Which solvable potential comes closest to the cosh potential?

In the continuum in three dimensions, H = −∇² + V(r) (ħ = 1, mass ½), with V(r) = 8 cosh(r). With n radial nodes, bound the levels (n = 0, ℓ = 0), (n = 0, ℓ = 1), (n = 0, ℓ = 2) and (n = 1, ℓ = 1) by pointwise comparison with solvable potentials. Errors, in brackets, are relative to the kinetic energy.

Bounds are rounded outwards (lower ones down, upper ones up). Errors and the gap come from the printed numbers.

Let U be V plus the centrifugal term. If U − W ≥ c everywhere, min–max puts each level above c plus W's level, and U − W ≤ c puts it below. Each c is proved in interval arithmetic, for rounded parameters. Only some of the forms tried are listed. On each side the last is the best, leaving aside any that barely improves on a simpler one. Errors are measured from the middle of the node count's interval.

For n = 0, ℓ = 0, U = 8 cosh(r), and a validated node count gives 14.297 < E < 14.298, with a kinetic energy near 3.29.
- The Coulomb form, W = s(s − 1)/r² − b/r, has the level −b²/(2n + 2s)². With s = 1 and b = 2.89: W = −2.89/r and U − W ≥ 14.169, tightest at r ≈ 0.70. Adding −(2.89/2)² ≈ −2.088 gives E ≥ 12.08 (67%).
- The oscillator form, W = s(s − 1)/r² + b²r², has the level b(4n + 2s + 1). With s = 1 and b = 2.12: W = 4.4944r² and U − W ≥ 7.821, tightest at r ≈ 0.85. Adding 2.12·3 ≈ 6.360 gives E ≥ 14.18 (3.6%).
- From below, the search found no gain from moving s away from 1 in the Coulomb and oscillator forms.
- The trigonometric Rosen–Morse form, W = s(s − 1)α²/sin²(αr) − bα cot(αr), has the level −b²/(2n + 2s)² + α²(n + s)² inside a wall at π/α. With α = 1.7, s = 1.37 and b = 2.6: W = 1.464941/sin²(1.7r) − 4.42 cot(1.7r) and U − W ≤ 10.411, tightest at r ≈ 0.40 and 1.2. Adding 2.329² − (2.6/2.74)² ≈ 4.524 gives E ≤ 14.94 (20%).
The gap is 23%. This is how far the two best curves lie from U:
r | 0.21 | 0.43 | 0.74 | 1.1 | 1.5
probability inside r | 2% | 15% | 50% | 85% | 98%
oscillator, below | 0.16 | 0.10 | 0.01 | 0.09 | 0.89
trigonometric Rosen–Morse, above | 2.38 | 0.02 | 0.31 | 0.03 | 2.88

For n = 0, ℓ = 1, U = 8 cosh(r) + 2/r², and a validated node count gives 18.679 < E < 18.680, with a kinetic energy near 5.66.
- Oscillator, with s = 2 and b = 2.19: W = 2/r² + 4.7961r² and U − W ≥ 7.542, tightest at r ≈ 1.1. Adding 2.19·5 ≈ 10.950 gives E ≥ 18.49 (3.3%).
- Trigonometric Rosen–Morse, with α = 1.3, s = 2.49 and b = 5.59: W = 6.270069/sin²(1.3r) − 7.267 cot(1.3r) and U − W ≤ 9.726, tightest at r ≈ 0.65 and 1.3. Adding 3.237² − (5.59/4.98)² ≈ 9.218 gives E ≤ 18.95 (4.8%).

For n = 0, ℓ = 2, U = 8 cosh(r) + 6/r², and a validated node count gives 23.201 < E < 23.202, with a kinetic energy near 8.16.
- Oscillator, with s = 3 and b = 2.26: W = 6/r² + 5.1076r² and U − W ≥ 7.126, tightest at r ≈ 1.2. Adding 2.26·7 ≈ 15.820 gives E ≥ 22.94 (3.2%).
- Trigonometric Rosen–Morse, with α = 1.1, s = 3.65 and b = 9.36: W = 11.703725/sin²(1.1r) − 10.296 cot(1.1r) and U − W ≤ 8.893, tightest at r ≈ 0.85 and 1.5. Adding 4.015² − (9.36/7.3)² ≈ 14.476 gives E ≤ 23.37 (2.1%).

For n = 1, ℓ = 1, U = 8 cosh(r) + 2/r², and a validated node count gives 28.214 < E < 28.215, with a kinetic energy near 11.1.
- Oscillator, with s = 2 and b = 2.33: W = 2/r² + 5.4289r² and U − W ≥ 6.566, tightest at r ≈ 1.4. Adding 2.33·9 ≈ 20.970 gives E ≥ 27.53 (6.2%).
- Trigonometric Rosen–Morse, with α = 1.2, s = 2.53 and b = 7.1: W = 5.574096/sin²(1.2r) − 8.52 cot(1.2r) and U − W ≤ 12.014, tightest at r ≈ 0.53 and 1.7. Adding 4.236² − (7.1/7.06)² ≈ 16.932 gives E ≤ 28.95 (6.6%).

By these comparisons, the step from (n = 0, ℓ = 2) up to (n = 1, ℓ = 1) is between 4.1 and 6.1, which proves their order.